Error bounds on the occupation of 2b₂ in H₂BCH₂⁺

H₂BCH₂⁺ has the twofold axis z pointing from B to C, and its two ends twisted by τ from the planar (yz) form. It has B–H = 1.22 Å, B–C = 1.48 Å, C–H′ = 1.11 Å, ∠HBC = 120°, ∠H′CB = 123° and τ = 90°. Ĥ is the Coulomb Hamiltonian of 8 electrons (6 more are frozen) in 9 orbitals: 4a₁² 1b₁² 5a₁² 1b₂² of Hartree–Fock (RHF) in cc-pVDZ, and the lowest 5 of the 7 virtual combinations closest to the STO-3G space. Its rounded integrals define a finite-basis problem, not the continuum one. Energies are in mEh, with totals counted from E(RHF) = −64.515 Eh. The Fock levels are 4a₁ −961 (40% on C), 1b₁ −902 (57% on C), 5a₁ −790 (42% on B), 1b₂ −747 (50% on B), 2b₂ −177 (89% on C), 2b₁ −60 (90% on B), 6a₁ 283 (53% on H′), 3b₁ 352 (50% on H′) and 7a₁ 381 (48% on B). Percentages are uncertified weights of orbitals on sets of like atoms and, below, of vectors in excitations i → a of the RHF determinant (only the largest are listed).

ψ is the lowest of 1408 ¹A₁ states (in C₂v), and A is the occupation of 2b₂, the number of electrons in that orbital. Operators are projected on these states. Enclose ⟨A⟩ in ψ from the means E, a and standard deviations σ, Δ of Ĥ, A in trial states φ: configuration interaction truncated by excitation rank. A sharp floor under the second level may be used. Bounds are rounded outwards. Widths are taken from the printed bounds; other table entries, intermediate steps and diagnostics use unrounded values.

As an exception, ratios quoted in the text come from the printed numbers. Bounds on sin θ are rounded up, and the worst-case cos θ down.

The one-electron matrix of A has the rounded eigenvalues 0 (×8), 1. Filling the unrounded ones from either end with 4 pairs gives A₋ = 0 ≤ A ≤ A₊ = 2. The determinant is an eigenstate of A, with Δ = 0, and its σ² = 244² is 20% 1b₁² → 3b₁², 10% 4a₁ 1b₁ → 6a₁ 3b₁ and 7.1% 1b₁² → 6a₁². The second ¹A₁ level (85% 1b₂ → 2b₂), rounded down, is β = 243. A verified Cholesky factorization of Ĥ − β plus a rank-one term proves that only ψ lies below it (this step needs the whole matrix, and is not timed below).

Write ψ = φ cos θ + χ sin θ, with χ ⊥ φ. Any admixture of levels above β adds to the spread of φ's energy, so (Temple, Eckart) tan θ ≤ σ/(β − E), which for CISD is 54.08/(243 + 38.4): at worst, sin θ = 0.1888 and cos θ = 0.9820. If B ⪰ 0 has mean b in φ, Cauchy–Schwarz gives ⟨B⟩ ≥ ⟨ψ|B|φ⟩²/b ≥ (b cos θ − Δ sin θ)²/b for a positive bracket (Weinhold). Here a = 0.015 and Δ = 0.1507. For B = A the bracket is 0.015×0.9820 − 0.1507×0.1888 = −0.014, which adds nothing to A₋. For B = 2 − A the bracket is 1.985×0.9820 − 0.1507×0.1888 = 1.921, so ⟨A⟩ ≤ 2 − 1.921²/1.985 ≈ 0.15.

The same steps for each trial state, with the milliseconds taken to find it, give:
φ | dimension | ms | E | σ | a | Δ | sin θ ≤ | lower | upper
RHF | 1 | <0.1 | 0.0 | 244 | 0.000 | 0 | 0.709 | A₋ | 1.01
CISD | 73 | 0.4 | −38.4 | 54.1 | 0.015 | 0.151 | 0.189 | A₋ | 0.15
CISDT | 289 | 3 | −38.9 | 45.6 | 0.017 | 0.161 | 0.160 | A₋ | 0.12
CISDTQ | 737 | 23 | −39.6 | 7.58 | 0.019 | 0.167 | 0.0268 | 0.010 | 0.029
CISDTQ5 | 1144 | 100 | −39.7 | 4.30 | 0.019 | 0.168 | 0.0153 | 0.013 | 0.025
CISDTQ56 | 1357 | 170 | −39.7 | 0.510 | 0.0187 | 0.168 | 0.00181 | 0.0180 | 0.0193

The width at CISDTQ56 is 7.0% of 0.0187, the distance from RHF's 0 to the uncertified true 0.0187.

Diagonalization (uncertified) gives E₀ = −39.66 and ⟨A⟩ = 0.01867, and locates the slack. For some of the trial states, the table compares the bound on sin θ that an exact E₀ would allow with the true value, and then shows what the error χ is made of and how much it changes ⟨A⟩:
φ | E − E₀ | Eckart's √((E − E₀)/(β − E₀)) | true sin θ | χ | cosine of χ and (A − a)φ | linear term, sin 2θ ⟨χ, Aφ⟩ | ⟨A⟩ − a
CISD | 1.3 | 0.069 | 0.029 | 49% triples | 0.31 | 0.0027 | 0.0037
CISDT | 0.75 | 0.052 | 0.017 | 91% quadruples | 0.21 | 0.0012 | 0.0015
CISDTQ | 0.017 | 0.0078 | 0.0023 | 76% 5-fold excitations | 0.083 | 6.5×10⁻⁵ | 7.2×10⁻⁵
CISDTQ5 | 0.0045 | 0.0040 | 0.0011 | 97% 6-fold excitations | 0.037 | 1.3×10⁻⁵ | 1.5×10⁻⁵
CISDTQ56 | 5.5×10⁻⁵ | 0.00045 | 0.00011 | 86% 7-fold excitations | 0.0068 | 2.5×10⁻⁷ | 2.7×10⁻⁷

At CISDT, the bound on sin θ is 9.4 times the truth: it allows for an error only 283 above E₀, while the root-mean-square excitation is 2610. For CISDT, (A − a)φ is 87% doubles and χ mainly quadruples, and taking the two as parallel overstates the linear term 4.8-fold.

With CISDTQ56's sin θ ≤ 0.00181, other observables are bounded too:
observable | range | RHF | a | Δ | lower | upper
dipole moment μ_z, Σqz over all charges q, about the centre of nuclear charge (in D) | [−42.1, 37.7] | 1.842 | 1.347 | 5.13 | 1.328 | 1.366
kinetic energy, ½Σp² over the 8 active electrons (in Eh) | [6.8, 17] | 7.713 | 7.7616 | 1.02 | 7.7579 | 7.7653

Varying B–C, with new orbitals, CISDTQ56 gives:
B–C | β − E | σ | sin θ ≤ | range | a | Δ | lower | upper
1.30 Å | 310 | 0.835 | 0.00270 | [0, 2] | 0.0334 | 0.229 | 0.0321 | 0.0347
1.48 Å | 283 | 0.510 | 0.00181 | [0, 2] | 0.0187 | 0.168 | 0.0180 | 0.0193
1.70 Å | 242 | 0.419 | 0.00173 | [0, 2] | 0.0155 | 0.146 | 0.0150 | 0.0161
2.00 Å | 228 | 0.223 | 0.000982 | [0, 2] | 0.01090 | 0.130 | 0.01064 | 0.01116
2.40 Å | 221 | 0.159 | 0.000721 | [0, 2] | 0.01026 | 0.139 | 0.01006 | 0.01047

So ⟨A⟩ falls at each step from 1.30 Å to 2.40 Å.